Casimir bounds for spins 5/2 on a polyhedron of 14 triangles and 2 pentagons

All 12 sites have spin s = 5/2. H = Σ J Sᵢ·Sⱼ over 26 bonds:
J = 1 on the path 1–2–…–12, 1–3, 1–10, 2–5, 2–6, 2–7, 3–5, 3–10, 4–10, 5–8, 6–8, 7–11, 7–12, 8–12, 9–12, 10–12
Bound E₀, the lowest of its 2.2×10⁹ energies, by splitting H into solvable pieces.

Bounds, including those in the coupled state's steps, are rounded outwards (lower ones down, upper ones up). Gaps, the slack and its shares come from the printed numbers.

If H is a sum of pieces, E₀ is at least the sum of their lowest eigenvalues. S(A) sums the spins on the sites A, so S(A)² = Σ s(s+1) + 2Σ Sᵢ·Sⱼ. Two such spins of sizes a and b, coupled to c (written a ⊗ b → c), have S(A)·S(B) = [c(c+1) − a(a+1) − b(b+1)]/2. Images are under the 4 symmetries generated by (1 4)(2 5)(7 8)(9 11) and (1 9)(2 8)(3 12)(4 11)(5 7).

Minimizing each bond, E₀ ≥ −26×(5/2)×(5/2 + 1) = −227.5. That would need S₁₀·S(1,3,4,9,11,12) = −6×8.75 = −52.5, below its minimum −40.

A star is a site with some of its neighbours. A linear program shares the couplings among stars:
  0.5 S₁₀·S(1,3,4,9,11,12) ≥ −0.5×(5/2)×(15 + 1) = −20
  0.5 S₂·S(1,3,5,6,7) ≥ −0.5×(5/2)×(25/2 + 1) = −16.875; likewise S₅·S(2,3,4,6,8), S₇·S(2,6,8,11,12) and S₈·S(5,6,7,9,12)
  0.5 S₃·S(1,2,4,5,10) ≥ −0.5×(5/2)×(25/2 + 1) = −16.875; likewise S₁₂·S(7…11)
  0.5 S₆·S(2,5,7,8) ≥ −0.5×(5/2)×(10 + 1) = −13.75
  0.5 S₁·S(2,3,10) ≥ −0.5×(5/2)×(15/2 + 1) = −10.625; likewise S₄·S(3,5,10), S₉·S(8,10,12) and S₁₁·S(7,10,12)
Pairs in several pieces get their full J: 2×0.5 = 1 on 1–2, 1–3, 1–10, 2–3, 2–5, 2–6, 2–7, 3–10 (and pairs equivalent by symmetry). So E₀ ≥ −20 − 4×16.875 − 2×16.875 − 13.75 − 4×10.625 = −177.5. No weights do better: ⟨Sᵢ·Sⱼ⟩ = −6.875 on 1–2, 1–10, 2–6; −7.5 on 1–3, 2–5; −6.25 on 2–3, 2–7, 3–10 (and images) obeys all such inequalities at this energy. But it makes S(2,5,6)² = 26.25 + 2×(−7.5 − 2×6.875) = −16.25, below its minimum 0.75.

Adding triangles:
  (1/8) S₁₀·S(1,4,9,11) ≥ −(1/8)×(5/2)×(10 + 1) = −55/16
  (1/8) S₂·S(1,5,7) ≥ −(1/8)×(5/2)×(15/2 + 1) = −85/32; likewise S₅·S(2,4,8), S₇·S(2,8,11) and S₈·S(5,7,9)
  (3/8) S₁·S(2,10) ≥ −(3/8)×(5/2)×(5 + 1) = −45/8; likewise S₄·S(5,10), S₉·S(8,10) and S₁₁·S(7,10)
  (1/4) S(1,2,3)² ≥ (1/4)×(1/2)×(3/2) = 3/16; likewise S(3,4,5)², S(7,11,12)² and S(8,9,12)²
  (1/4) S(1,3,10)² ≥ (1/4)×(1/2)×(3/2) = 3/16; likewise S(3,4,10)², S(9,10,12)² and S(10,11,12)²
  (1/4) S(2,3,5)² ≥ (1/4)×(1/2)×(3/2) = 3/16; likewise S(7,8,12)²
  (1/8) S(2,5,6)² ≥ (1/8)×(1/2)×(3/2) = 3/32; likewise S(6,7,8)²
  (3/8) S(2,6,7)² ≥ (3/8)×(1/2)×(3/2) = 9/32; likewise S(5,6,8)²
Pairs in several pieces get their full J: 1/2 + 3/8 + 1/8 = 1 on 1–2, 1–10; 2×1/2 = 1 on 1–3, 2–3, 3–10; 1/2 + 1/4 + 2×1/8 = 1 on 2–5; 3/4 + 1/4 = 1 on 2–6; 3/4 + 2×1/8 = 1 on 2–7 (and pairs equivalent by symmetry). Subtract the squares' s(s+1) terms, (21/2)×(35/4) = 735/8. So E₀ ≥ −55/16 − 4×85/32 − 4×45/8 + 4×3/16 + 4×3/16 + 2×3/16 + 2×3/32 + 2×9/32 − 735/8 = −2013/16. Bicliques such as S(2,8)·S(5,6,7) gain nothing.

Any state's mean energy bounds E₀ from above. A collinear state with 2, 3, 7, 8, 10 down frustrates 2–3, 2–7, 3–10, 4–5, 5–6, 7–8, 9–12, 11–12 and gives −18×6.25 + 8×6.25 = −62.5. In a coupled state Sᵢ acts as gᵢS(A) (projection theorem), with g = 1 at first. Joining A to B adds the energy K times the product S(A)·S(B), where K = Σ J gᵢgⱼ over the bonds between them:
  Align S(1,4) to 5: g = 1/2.
  Align S(2,8) to 5: g = 1/2.
  Align S(5,7) to 5: g = 1/2.
  S(5,7) with S₆, 5 ⊗ 5/2 → 9/2: product (24.75 − 30 − 8.75)/2 = −7, K = 2×1×(1/2) = 1, energy −7; g scales by (30 − 7)/24.75 = 92/99 and 7/99.
  S(2,8) with S(5,6,7), 5 ⊗ 9/2 → 1/2: product (0.75 − 30 − 24.75)/2 = −27, K = 4×1×(46/99)×(1/2) + 2×1×(7/99)×(1/2) = 1, energy −27; g scales by (30 − 27)/0.75 = 4 and −3.
  S(2,5,6,7,8) with S₉, 1/2 ⊗ 5/2 → 2: product (6 − 0.75 − 8.75)/2 = −1.75, K = 1×2 = 2, energy −3.5; g scales by (0.75 − 1.75)/6 = −1/6 and 7/6.
  S(1,4) with S₃, 5 ⊗ 5/2 → 5/2: product (8.75 − 30 − 8.75)/2 = −15, K = 2×1×(1/2) = 1, energy −15; g scales by (30 − 15)/8.75 = 12/7 and −5/7.
  S(2,5…9) with S₁₁, 2 ⊗ 5/2 → 9/2: product (24.75 − 6 − 8.75)/2 = 5, K = 1×(23/99) = 23/99, energy 115/99; g scales by (6 + 5)/24.75 = 4/9 and 5/9.
  S(2,5…9,11) with S₁₂, 9/2 ⊗ 5/2 → 2: product (6 − 24.75 − 8.75)/2 = −13.75, K = 1×(92/891) + 1×(−4/27) + 1×(14/27) + 1×(5/9) = 917/891, energy −4585/324; g scales by (24.75 − 13.75)/6 = 11/6 and −5/6.
  S(1,3,4) with S(2,5…9,11,12), 5/2 ⊗ 2 → 9/2: product (24.75 − 8.75 − 6)/2 = 5, K = 1×(−22/81)×(6/7) + 1×(−5/7)×(−22/81) + 1×(−5/7)×(46/243) + 1×(46/243)×(6/7) = −20/1701, energy −100/1701; g scales by (8.75 + 5)/24.75 = 5/9 and 4/9.
  S(1…9,11,12) with S₁₀, 9/2 ⊗ 5/2 → 2: product (6 − 24.75 − 8.75)/2 = −13.75, K = 2×1×(10/21) + 1×(−25/63) + 1×(308/729) + 1×(110/243) + 1×(−10/27) = 773/729, energy < −14.5799.
So E₀ ≤ −7 − 27 − 3.5 − 15 + 115/99 − 4585/324 − 100/1701 − 14.5799 < −80.128, with S = 2.

method | certified E₀ | relative gap to −88.774
26 bonds | ≥ −227.500 | 156%
+ 240 stars | ≥ −177.500 | 99.9%
+ 14 triangles | ≥ −125.813 | 42%
+ 19 bicliques | ≥ −125.813 | 42%
+ mixtures of S(A)², S(B)², S(A)·S(B) on pairs, ≤ 6 connected sites, stars or bicliques (0.4 s) | ≥ −99.506 | 12%
SDP, ⟨O†O⟩ ≥ 0 for O linear in the spins (22 moments, <0.1 s) | ≥ −108.991 | 23%
SDP, O quadratic (621 moments, 0.7 s) | ≥ −91.863 | 3.5%
collinear | ≤ −62.500 | 30%
coupled | ≤ −80.128 | 9.7%
matrix-product state (80 multiplets kept, S = 4, 11 s) | ≤ −88.774 | 0

Uncertified ⟨Sᵢ·Sⱼ⟩, averaged over images, in the matrix-product state (coupled state in brackets): −4.86 (−0.67) on 1–2, −2.20 (−7.44) on 1–3, −4.77 (−6.28) on 1–10, −2.22 (0.23) on 2–3, −3.89 (−6.27) on 2–5, −3.21 (−2.23) on 2–6, −3.99 (−6.27) on 2–7, −1.99 (5.27) on 3–10. The last split's slack, −88.774 + 125.8125 = 37.0385, divides among its pieces by how far their means in that state (from unrounded correlations) exceed their minima:
piece | mean | minimum | share with images
0.375 S₁·S(2,10) | −3.6 | −5.625 | 22%
0.25 S(1,3,10)² | 2.1 | 0.1875 | 21%
0.25 S(1,2,3)² | 1.92 | 0.1875 | 19%
0.25 S(2,3,5)² | 2.4 | 0.1875 | 12%
0.125 S₂·S(1,5,7) | −1.6 | −85/32 | 11%
0.375 S(2,6,7)² | 2.0 | 9/32 | 9%
0.125 S(2,5,6)² | 0.70 | 3/32 | 3%
0.125 S₁₀·S(1,4,9,11) | −2.4 | −3.4375 | 3%